²³Na in Elliott's model with Majorana exchange, spin–orbit coupling and pairing: Casimir bounds

²³Na is modelled as three protons and four neutrons in the sd shell, a finite basis of six oscillator orbitals, outside ¹⁶O. In MeV,
H = −0.05 Q·Q − M − Σl·s − 0.4 P,
where Q = Σ √(16π/5) r²Y₂ is Elliott's quadrupole operator within the shell (oscillator length 1), M sums the exchange of positions over all pairs, Σl·s is the spin–orbit coupling, and P is isovector pairing, which has the eigenvalue 6 on one fully coherent L = S = 0 pair. Bound the ground-state energy E.

Bounds are rounded outwards (lower ones down, upper ones up). Gaps come from the printed numbers.

E is at least the sum of the terms' separate minima, which group theory bounds. Q·Q = 4C − 3L(L + 1) ≤ 4C, with the SU(3) Casimir C = λ² + μ² + λμ + 3λ + 3μ. The orbital symmetry is a Young diagram of 7 boxes, with at most four columns (for the four spin–isospin states). Its greatest C comes from giving its rows to orbitals (n_z, n_x, n_y) in an extreme order, with λ = Σ(n_z − n_x) and μ = Σ(n_x − n_y). For [4 3],
4·(2,0,0) + 3·(1,1,0) = (11, 3, 0), so (λ, μ) = (8, 3) and C = 130.
M is fixed by the diagram, as pairs in a row minus pairs in a column: 9 − 3 = 6.
The best eight of the ten diagrams are:
diagram | quanta | (λ, μ) | C | M | −0.2 C − M
[4 3] | (11, 3, 0) | (8, 3) | 130 | 6 | −32
[4 2 1] | 4·(2,0,0) + 2·(1,1,0) + (1,0,1) = (11, 2, 1) | (9, 1) | 121 | 3 | −27.2
[3 3 1] | 3·(2,0,0) + 3·(1,1,0) + (1,0,1) = (10, 3, 1) | (7, 2) | 94 | 1 | −19.8
[4 1 1 1] | 4·(2,0,0) + (1,1,0) + (1,0,1) + (0,2,0) = (10, 3, 1) | (7, 2) | 94 | 0 | −18.8
[3 2 2] | 3·(2,0,0) + 2·(1,1,0) + 2·(1,0,1) = (10, 2, 2) | (8, 0) | 88 | −1 | −16.6
[3 2 1 1] | 3·(2,0,0) + 2·(1,1,0) + (1,0,1) + (0,2,0) = (9, 4, 1) | (5, 3) | 73 | −3 | −11.6
[2 2 2 1] | 2·(2,0,0) + 2·(1,1,0) + 2·(0,2,0) + (1,0,1) = (7, 6, 1) | (1, 5) | 49 | −6 | −3.8
[3 1 1 1 1] | 3·(2,0,0) + (1,1,0) + (1,0,1) + (0,2,0) + (0,1,1) = (8, 4, 2) | (4, 2) | 46 | −7 | −2.2

Next, l·s is 1 in d5/2, 0 in s1/2 and −3/2 in d3/2. Filling in that order with protons and with neutrons, Σl·s ≤ [3·1] + [4·1] = 7. The SO(5) quasi-spin Casimir gives P = (7 − v)(23 − v)/8 + [t(t + 1) − T(T + 1)]/2, when v nucleons of isospin t are unpaired. For T ≥ 1/2, its greatest values are 33/2 at (v, t, T) = (1, 1/2, 1/2), 15 at (1, 1/2, 3/2), 25/2 at (1, 1/2, 5/2), 23/2 at (3, 3/2, 1/2) and 10 at (3, 1/2, 1/2). Together, E ≥ −32 − 1·7 − 0.4·(33/2) = −45.6 MeV.

The density-matrix conditions DQG (⟨O†O⟩ ≥ 0 for O quadratic in the nucleon operators) and T1, T2 (⟨O†O + OO†⟩ ≥ 0 for cubic O), averaged over isospin with ⟨T²⟩ ≥ 3/4, treat the terms together. The caps Q·Q ≤ 520, M ≤ 6, Σl·s ≤ 7 and P ≤ 33/2 can be added to them. Gaps to the best upper bound are shares of the quadrupole energy's cap, 26 MeV, and the relaxations' means are uncertified.
method | bound | gap | ⟨Q·Q⟩ | ⟨M⟩ | ⟨Σl·s⟩ | ⟨P⟩ | time
separate minima | ≥ −45.60 | 38% | – | – | – | – | –
DQG | ≥ −46.68 | 42% | 609.15 | 7.28 | 1.38 | 18.89 | 90 ms
DQG, caps | ≥ −42.72 | 27% | 520.00 | 6.00 | 4.11 | 16.50 | 90 ms
DQG, T1, T2 | ≥ −41.17 | 21% | 561.83 | 6.96 | 1.21 | 12.26 | 0.8 s
DQG, T1, T2, caps | ≥ −40.25 | 18% | 520.00 | 6.00 | 2.84 | 13.53 | 0.8 s
Hartree–Fock | ≤ −31.41 | – | 445.18 | 5.66 | 1.71 | 4.48 | 0.1 s
diagonalization | ≤ −35.65 | – | 497.58 | 5.60 | 2.00 | 7.94 | 0.7 s

The DQG optimum exceeds Q·Q's cap by 89.15, M's cap by 1.28 and P's cap by 2.39. Adding one cap alone raises its bound to −43.30 for Q·Q, −44.87 for M and −46.13 for P, and the other changes nothing to these digits. With T1 and T2, the optimum exceeds Q·Q's cap by 41.83 and M's cap by 0.96. In the best trial state, the terms fall short of their caps by 0.05·(520 − 497.58) ≈ 1.12 MeV (Q·Q), 1·(6 − 5.60) ≈ 0.40 MeV (M), 1·(7 − 2.00) ≈ 5.00 MeV (Σl·s) and 0.4·(16.5 − 7.94) ≈ 3.42 MeV (P). In all, −40.25 ≤ E ≤ −35.65 MeV, with the lower bound from the row for DQG, T1, T2 and caps, whose own certificate isn't printed. Since no other term can pass its cap, the ground state has ⟨Q·Q⟩ ≥ (35.65 − 1·6 − 1·7 − 0.4·(33/2))/0.05 ≥ 321.